A lower bound from overlapping impurity models for a C₁₂H₁₀ dianion with two pentagons in the Hubbard model

The neutral parent is C₁₂H₁₀, with the SMILES C=CC1=C(C=C)C2=CC=CC2=C1. Its 12 carbons, numbered in that order, have one π orbital each, and the 13 bonds are 1–2–3–4–5–6, 7–8–9–10–11–12, 3–12, 4–7 and 7–11. The Hamiltonian is H = −t Σ hᵢⱼ + U Σ nᵢ↑nᵢ↓, where hᵢⱼ = Σσ (c†ᵢσ cⱼσ + h.c.) hops along a bond. Here t = 1 and U = 2, so energies are in units of t.

We bound E₀, the lowest energy of this finite lattice model with 14 π electrons, by writing H as small impurity models plus free electrons.

Bounds are rounded outwards (lower ones down, upper ones up). Gaps and their percentages come from the printed numbers.

The Hückel levels are −2.460, −1.749, −1.386, −1, −0.770, −0.350, 0, 0.746, 1.210, 1.592, 2 and 2.168, so 14 free electrons close a shell below a gap of 0.746. The best determinant found gives −7.223 and a Lanczos vector of spin 0 over 627,264 determinants gives E₀ ≤ −7.979. The difference, 0.756, serves as the correlation energy.

Let P be the spin-summed density matrix of free electrons at a temperature τ. For τ = 0.5, the best of seven tried for single atoms, the chemical potential is 0.41 and the occupations, each rounded from its full value, are 1.99, 1.97, 1.95, 1.89, 1.83, 1.64, 1.39, 0.68, 0.34, 0.17, 0.08 and 0.06. In P, atom i is tied to just one other orbital, its bath fᵢ ∝ Σ Pᵢⱼcⱼ over j ≠ i. Since 2n↑n↓ = (n − 1)² + (n − 1), we take from H, for each atom, the two-orbital piece (nᵢ − 1)² − vΣσ(c†ᵢσfᵢσ + h.c.) + a(nᵢ − 1) + b(Σσ f†ᵢσfᵢσ − 1), with fᵢ normalized. What remains has no interaction, and the lowest energies of all the parts add up to a lower bound, although the fᵢ overlap. A piece's lowest energy is taken over all electron numbers. Below, fᵢ is row i of 100P, rounded and without its smallest entries; v, a and b are tuned; and the slack is the piece's mean in the trial state less its bound.

atom | fᵢ ∝ | v | a | b | energy ≥ | slack
1 | 63c₂ − 9c₃ − 9c₁₂ − 7c₄ + 4c₁₁ + 3c₇ | 0.37 | −0.8 | −0.24 | −0.4505 | 0.062
2 | 63c₁ + 47c₃ − 6c₅ − 5c₁₁ − 5c₁₂ − 4c₄ − 3c₇ | 0.55 | −0.73 | −0.42 | −0.7250 | 0.074
3 | 51c₁₂ + 47c₂ + 45c₄ − 11c₁₁ − 10c₇ − 9c₁ − 7c₆ + 5c₉ − 4c₅ − 4c₁₀ − 3c₈ | 0.54 | −0.7 | −0.34 | −0.7126 | 0.061
4 | 48c₅ + 45c₃ + 45c₇ − 11c₁₂ − 10c₆ − 8c₁₁ − 7c₁ − 5c₈ − 4c₂ − 4c₉ | 0.46 | −0.75 | −0.32 | −0.5790 | 0.068
5 | 63c₆ + 48c₄ − 7c₈ − 6c₂ − 5c₁₂ − 4c₃ − 4c₇ − 4c₁₁ + 3c₁₀ | 0.61 | −0.79 | −0.47 | −0.8361 | 0.053
6 | 63c₅ − 10c₄ − 7c₃ − 7c₇ + 4c₁₂ + 3c₈ + 3c₁₁ | 0.37 | −0.82 | −0.23 | −0.4519 | 0.048
7 | 51c₈ + 47c₁₁ + 45c₄ − 13c₉ − 11c₁₀ − 10c₃ − 10c₁₂ − 7c₆ − 4c₅ + 3c₁ − 3c₂ | 0.62 | −0.62 | −0.14 | −0.8767 | 0.053
8 | 56c₉ + 51c₇ − 15c₁₀ − 11c₁₁ − 7c₅ − 5c₄ − 3c₃ + 3c₆ | 0.47 | −0.73 | −0.18 | −0.6177 | 0.049
9 | 56c₈ + 56c₁₀ − 13c₇ − 13c₁₁ + 5c₃ − 4c₄ − 4c₁₂ | 0.58 | −0.65 | −0.17 | −0.8032 | 0.043
10 | 56c₉ + 50c₁₁ − 15c₈ − 11c₇ − 6c₁₂ − 4c₃ + 3c₅ | 0.44 | −0.8 | −0.28 | −0.5590 | 0.050
11 | 50c₁₀ + 50c₁₂ + 47c₇ − 13c₉ − 11c₃ − 11c₈ − 8c₄ − 5c₂ + 4c₁ − 4c₅ + 3c₆ | 0.75 | −0.48 | 0.01 | −1.1208 | 0.046
12 | 51c₃ + 50c₁₁ − 11c₄ − 10c₇ − 9c₁ − 6c₁₀ − 5c₂ − 5c₅ + 4c₆ − 4c₉ | 0.37 | −0.77 | −0.24 | −0.4434 | 0.083

The 12 pieces add up to at least −8.1759. H's one-body matrix less theirs has eigenvalues e = −0.4577, 0.3298, 0.6491, 0.8599, 1.0357, 1.0361, 1.0378, 1.0392, 1.1533, 1.3404, 1.5383 and 2.0980, and the remainder is Σ e(n − 1) over those orbitals, plus (U/2)(14 − 12) = 2. With 14 electrons Σ e(n − 1) is at least −2.679, so E₀ ≥ 2 − 2.679 − 8.1759 = −8.8549. The 12 pieces' slacks add up to 0.690, which is 79% of the 0.8759 between this and the upper bound. The pieces take so much hopping that the gap at the Fermi level shrinks from 0.746 to almost nothing in the remainder.

With P unrounded, τ sets how far the baths reach. A piece can also be a bond with its baths (orthogonalized to it and each other), any one-body terms and tuned shares of U. Each bound is found and verified in about 0.2 s for atoms and 1.0 s for bonds, and gaps are shares of the correlation energy.

τ | neighbours' share of Σ Pᵢⱼ², i ≠ j | E₀ ≥ from 12 atoms | gap | E₀ ≥ from 13 bonds | gap
0.1 | 84% | −8.927 | 125% | −8.301 | 43%
0.2 | 87% | −8.905 | 122% | −8.296 | 42%
0.3 | 90% | −8.875 | 119% | −8.292 | 41%
0.5 | 94% | −8.845 | 115% | −8.293 | 42%
0.7 | 96% | −8.871 | 118% | −8.306 | 43%
1 | 98% | −8.927 | 125% | −8.334 | 47%
2 | 99.6% | −8.997 | 135% | −8.405 | 56%

Without baths, the bounds and gaps are −11.431 (457%) for atoms, −10.067 (276%) for bonds, −9.090 (147%) for triples and −8.596 (82%) for connected sets of four. At best, −8.292 ≤ E₀ ≤ −7.979. At other U, the best of those temperatures give:

U | best determinant | E₀ ≤ | τ | E₀ ≥ from atoms | gap | τ | E₀ ≥ from bonds | gap
0.5 | −13.3760 | −13.4253 | 0.1 | −13.4996 | 151% | 0.1 | −13.4483 | 47%
1 | −11.323 | −11.518 | 0.1 | −11.797 | 143% | 0.1 | −11.605 | 45%
4 | 0.139 | −1.804 | 1 | −3.475 | 86% | 1 | −2.428 | 32%
8 | 10.763 | 8.401 | 2 | 5.674 | 115% | 1 | 7.361 | 44%